Bound states of a tree with eight attractive vertices and two leads

The wires are AB, AC, AD, BE, DF, EG, GH, HI, HK, IJ, KL of length 1. Half-infinite leads start at B and D. A continuous ψ has the energy ∫ψ′² + Σαψ(vertex)², with α = −1 at A, B, C, D, E, G, I and K; α = 0 at H, J and L; α = 2 at F. Count the levels λ = −κ² below the continuum, and bound them.

Bounds on λ and κ are rounded outwards (lower ones down, upper ones up), and for the supersolution κ coth κℓ is rounded down and κ/sinh κℓ up. Percentages and factors come from the printed bounds, and are rounded up.

For given vertex values, named after the vertices, the least energy is approached with ψ linear on the wires and nearly constant on the leads:

2A² + B² + D² + E² + 3F² + G² + 3H² + I² + J² + K² + L² − 2AB − 2AC − 2AD − 2BE − 2DF − 2EG − 2GH − 2HI − 2HK − 2IJ − 2KL
= 3(F − D/3)² + (2/3)(D − 3A/2)² + (J − I)² + (L − K)² + (1/2)(A − 2B − 2C)² − 2(C + B)² + (B − E)² + (G − E − H)² − (E + H)² + 3(H − I/3 − K/3)² − (1/3)(I + K)².

With three negative squares, there are exactly three negative levels. Only eleven squares appear, so there is also a bounded solution at exactly zero energy.

Cutting every wire at its midpoint lowers all levels, and forcing ψ = 0 at a vertex's neighbours raises the lowest. Either way, each attractive vertex is left at the centre of a star, whose κ solves one equation.

vertex | cut star | pinned star
A | κ[3 tanh(κ/2)] = 1, κ ≤ 0.84 | unbound: Σ1/ℓ = 3 ≥ 1
B, D | κ[1 + 2 tanh(κ/2)] = 1, κ ≤ 0.624 | unbound: Σ1/ℓ = 2 ≥ 1
C | κ[tanh(κ/2)] = 1, κ ≤ 1.544 | unbound: Σ1/ℓ = 1 ≥ 1
E, G, I, K | κ[2 tanh(κ/2)] = 1, κ ≤ 1.044 | unbound: Σ1/ℓ = 2 ≥ 1

So λ₁ ≥ −2.39. No pinned star binds, though the network does.

For given vertex values, the least energy plus κ²∫ψ² is a quadratic form. Its matrix Q has the diagonal α + κ×(leads) + Σκ coth κℓ and the off-diagonals −κ/sinh κℓ. At κ = 1.02, (κ coth κℓ, κ/sinh κℓ) is (1.324, 0.846) for ℓ = 1. Rounded down and applied to (19, 9, 50, 7, 8, 2, 6, 3, 3, 2, 3, 2), Q gives

A: 2.972×19 − 0.846×(9 + 50 + 7) = 0.632
B: 2.668×9 − 0.846×(19 + 8) = 1.17
C: 0.324×50 − 0.846×19 = 0.126
D: 2.668×7 − 0.846×(19 + 2) = 0.91
E: 1.648×8 − 0.846×(9 + 6) = 0.494
F: 3.324×2 − 0.846×7 = 0.726
G: 1.648×6 − 0.846×(8 + 3) = 0.582
H: 3.972×3 − 0.846×(6 + 3 + 3) = 1.764
I: 1.648×3 − 0.846×(3 + 2) = 0.714
J: 1.324×2 − 0.846×3 = 0.11
K: 1.648×3 − 0.846×(3 + 2) = 0.714
L: 1.324×2 − 0.846×3 = 0.11

Such a positive vector with no negative row (a supersolution) makes Q positive semidefinite, so λ₁ ≥ −1.0404. In general Q has one negative pivot for each level below −κ². Take the pivots from A to L.

At κ = 1.005 they are 2.95, 2.39, 0.046, 0.786, 0.714, 1.82, 0.297, 1.52, 1.16, 0.691, 0.782, 0.393, and at 1.004 the negative one is H's −14, so −1.0101 ≤ λ₁ ≤ −1.0080.
At κ = 0.785 they are 2.59, 1.86, −0.171, 2.60, 1.08, 2.88, 0.638, 2.31, 1.04, 0.412, 0.691, 0.014, and at 0.784 the negative ones are C's −0.17 and L's −0.00013, so −0.6163 ≤ λ₂ ≤ −0.6146.
At κ = 0.49 they are 2.24, 1.23, −0.472, 1.74, 0.627, 2.55, −0.317, 6.15, 1.01, 0.162, 0.858, 0.0019, and at 0.489 the negative ones are C's −0.47, G's −0.32 and L's −0.0063, so −0.24010 ≤ λ₃ ≤ −0.23912.

Against those upper bounds, κ² of the deepest cut stars overstates the binding energies by at most a factor of 2.4, 78% and a factor of 4.6, and the supersolution, with κ set just above the numerical ground state's, overstates the first by at most 3.3%.